Stretching zero-point energy of N₃⁻

Consider the 2 bonds of N₃⁻, leaving out all other motion: 1 and 2 are N–N (1.178 Å, a = 2.54 Å⁻¹). With Δrᵢ a bond's extension and aᵢ its Morse parameter, let xᵢ = aᵢΔrᵢ ∈ ℝ, pᵢ = −i∂/∂xᵢ and yᵢ = 1 − exp(−xᵢ). Wilson's kinetic matrix and B3LYP/def2-TZVPPD force constants, rounded and without couplings under 0.4%, give symmetric matrices g and f. In cm⁻¹, H = p·gp + y·fy, with

p·gp = 15.53(p₁² + p₂²) − 15.53p₁p₂,
y·fy = 54260(y₁² + y₂²) + 12250y₁y₂.

Bound its lowest eigenvalue E. All claims are about this model, not about experiment.

Bounds, including any figure marked "at least" or "at most", are rounded outwards (lower ones down, upper ones up); within lower bounds, ε and d·η/2 are rounded up, and the bonds' energies down, while the full N is shrunk slightly. The percentages below come from the printed numbers.

Uncoupled, each bond would be a Morse oscillator with energy √(gᵢᵢfᵢᵢ) − gᵢᵢ/4, in all 2·914.081 = 1828.162. Since |2gᵢⱼpᵢpⱼ| ≤ ε(gᵢᵢpᵢ² + gⱼⱼpⱼ²) for ε = |gᵢⱼ|/√(gᵢᵢgⱼⱼ), and likewise for f, paying for the cross terms leaves the shares (0.5, 0.5) of the gᵢᵢ and (0.887, 0.887) of the fᵢᵢ. So E ≥ 2·609.38 = 1218.76, and with one quantum in bond 1 the next level is at least 2425.88.

Completing a square with any vector field F(x) gives p·gp ≥ div F − F·g⁻¹F. Take F = N(y − η) for a matrix N with diagonal d, so that div F = Σdᵢ(1 − yᵢ), and put η = f⁻¹d/2. What remains is a quadratic form, and

E ≥ tr N − d·η/2 whenever f − Nᵀg⁻¹N ⪰ 0.

For N = diag(684.7, 684.7) that matrix has the pivots 14000, 19.4, and E ≥ 1369.4 − 3.89. The choice N = √(gf) makes the matrix vanish. Its trace is half the sum of the harmonic frequencies 1369.5, 2117.8, which before their rounding is at least 1743.67. It has d = (871.84, 871.84) and η = (0.00722, 0.00722), whose unrounded values give d·η/2 ≤ 6.30. A rounded version that passes the test exactly is N = [871.83, −187.08; −187.08, 871.83], which gives 1737.36.

From above, take the product of exp(−bᵢ(1 − mᵢ)xᵢ + bᵢyᵢ), with b = (59.11, 59.11) and means ⟨y⟩ = m = (0.0076, 0.0076). Its energy is 911.00 (kinetic) + 910.97 (variances) + 6.98 (m·fm). Ritz's method multiplies it by polynomials in y. Each distance below is to the best opposite bound, 1737.663 or 1737.703, relative to the anharmonic correction 6.30.

method | bound | distance | time
N diagonal | ≥ 1365.51 | 5910% | 20 ms
N full (4 entries) | ≥ 1737.37 | 5.3% | 2 ms
degree 0 (1 function) | ≤ 1829.0 | 1450% | 10 ms
degree 2 (6 functions) | ≤ 1743.1 | 86% | 10 ms
degree 4 (15 functions) | ≤ 1738.10 | 6.9% | 10 ms
degree 6 (28 functions) | ≤ 1737.733 | 1.1% | 10 ms
degree 8 (45 functions) | ≤ 1737.703 | 0.63% | 10 ms

Temple's inequality, with the variance 27.01 at degree 8 and the next level's bound 2425.88, gives E ≥ 1737.663. That beats the full N. So 1737.663 ≤ E ≤ 1737.703 for N₃⁻, and the uncoupled value is too high by at least 90.

Relative to the diagonal, bonds 1 and 2 are coupled by −0.500 in g and 0.113 in f, and their y's have correlation −0.318 in the Ritz state. Ignoring it costs at most 380 from below (N diagonal) and at most 92 from above (a product).

Gaps and ratios use the printed bounds unless stated. Intermediate decimals and uncertified values are each rounded from full precision. The final lower bound is from Temple's inequality. The rounded N that is printed proves less.